A one-dimensional cluster ABC with contact forces

The real line holds one particle A of mass 4, one particle B of mass 1 and a fixed centre C. H = Σpᵢ²/2mᵢ + Σgᵢⱼδ(xᵢ − xⱼ) over three pairs (ħ = 1), where g(AB) = −1, g(AC) = −1 and g(BC) = −1. Is ABC stable, and where is the bottom E of its spectrum?

Decimal bounds, including those on the margin of stability, are rounded outwards (lower ones down, upper ones up). Percentages come from the printed bounds.

A pair of reduced mass μ has the cusp exp(−κ|x|), with κ = −μg: κ(AB) = 1 × 4/5 = 4/5, κ(AC) = 1 × 4 = 4 and κ(BC) = 1 × 1 = 1. So AB is bound at −½ × 4/5 × 1 = −2/5, AC is bound at −½ × 4 × 1 = −2 and BC is bound at −½ × 1 × 1 = −1/2.

Share each particle's kinetic energy equally among its attractive pairs (two for A, two for B), which then have reduced masses μ(AB) = 8/5, μ(AC) = 8 and μ(BC) = 2. That gives E ≥ −Σμg²/2 = −29/5 = −5.8000.

Barta: E is at least the least Hψ/ψ of any positive ψ. The product ψ of the three cusps cancels every δ, and decays in each gap at the rate a = Σκ of the pairs spanning it. With vᵢ = −∂ᵢ ln ψ/mᵢ, the three orderings up to reflection have
ordering | a | v | Hψ/ψ = −Σ½mv² | probability
ABC | 24/5, 5 | −6/5, −1/5, 0 | −72/25 − 1/50 = −29/10 | 9/58
ACB | 24/5, 9/5 | −6/5, 0, 9/5 | −72/25 − 81/50 = −9/2 | 25/58
BAC | 9/5, 5 | −9/5, −4/5, 0 | −81/50 − 32/25 = −29/10 | 12/29
The least value, in ACB, proves E ≥ −9/2 = −4.5000. The probabilities go as 1/Πa, and averaging gives E ≤ −1041/290 ≤ −3.5896.

The v need not be a gradient. Squaring ∂ᵢ + mᵢvᵢ proves E ≥ −max Σ½mv² whenever the separation speeds of two neighbours, before and after their exchange, add up to at least −2g: 2 for AB, 2 for AC and 2 for BC. The centre C keeps v = 0. The optimum rounds to this, with v reversed and negated in mirror images.
ordering | v | Σ½mv²
ABC | −1.34, −0.39, 0 | 3.66725
ACB | −1.08, 0, 1.61 | 3.62885
BAC | −1.97, −0.92, 0 | 3.63325
In ACB, for instance, AC has 1.08 + 0.92 = 2 with CAB and CB has 1.61 + 0.39 = 2 with ABC. Hence E ≥ −3.66725.

For an upper bound, let the rate in a gap depend freely on the two groups that it separates: a = 4.7 for A–BC, 1.8 for B–AC and 5.2 for C–AB.
ordering | probability, rounded to sum to 1 | v | Σ½mv² | contacts Σga
ABC | 0.1539 | −1.175, −0.5, 0 | 2.886 | −4.7 − 5.2 = −9.9
ACB | 0.4444 | −1.175, 0, 1.8 | 4.381 | −4.7 − 1.8 = −6.5
BAC | 0.4017 | −1.8, −0.85, 0 | 3.065 | −1.8 − 5.2 = −7
The unrounded entries give E ≤ −3.6014, and sums of 3, 8 and 24 such functions give −3.6074, −3.6155 and −3.6181 (0.65 s).

Against E ≤ −3.6181, relative gaps are 60% for shared kinetic energy, 24% for Barta and 0.49% for the unrounded v, whose bound is −3.6358 (8 ms). Uncertified, the optimum's multipliers (and the trial state) give probability 0.489 (0.467) to ACB, 0.373 (0.387) to BAC and 0.138 (0.146) to ABC, while ⟨δ⟩ is 1.47 (1.44) for AB, 4.22 (4.22) for AC and 1.58 (1.57) for BC.

Thresholds are −2 for B + AC, −1/2 for A + BC and −2/5 for C + AB. So ABC is stable, by at least 1.6181 and at most 1.6358, against B + AC.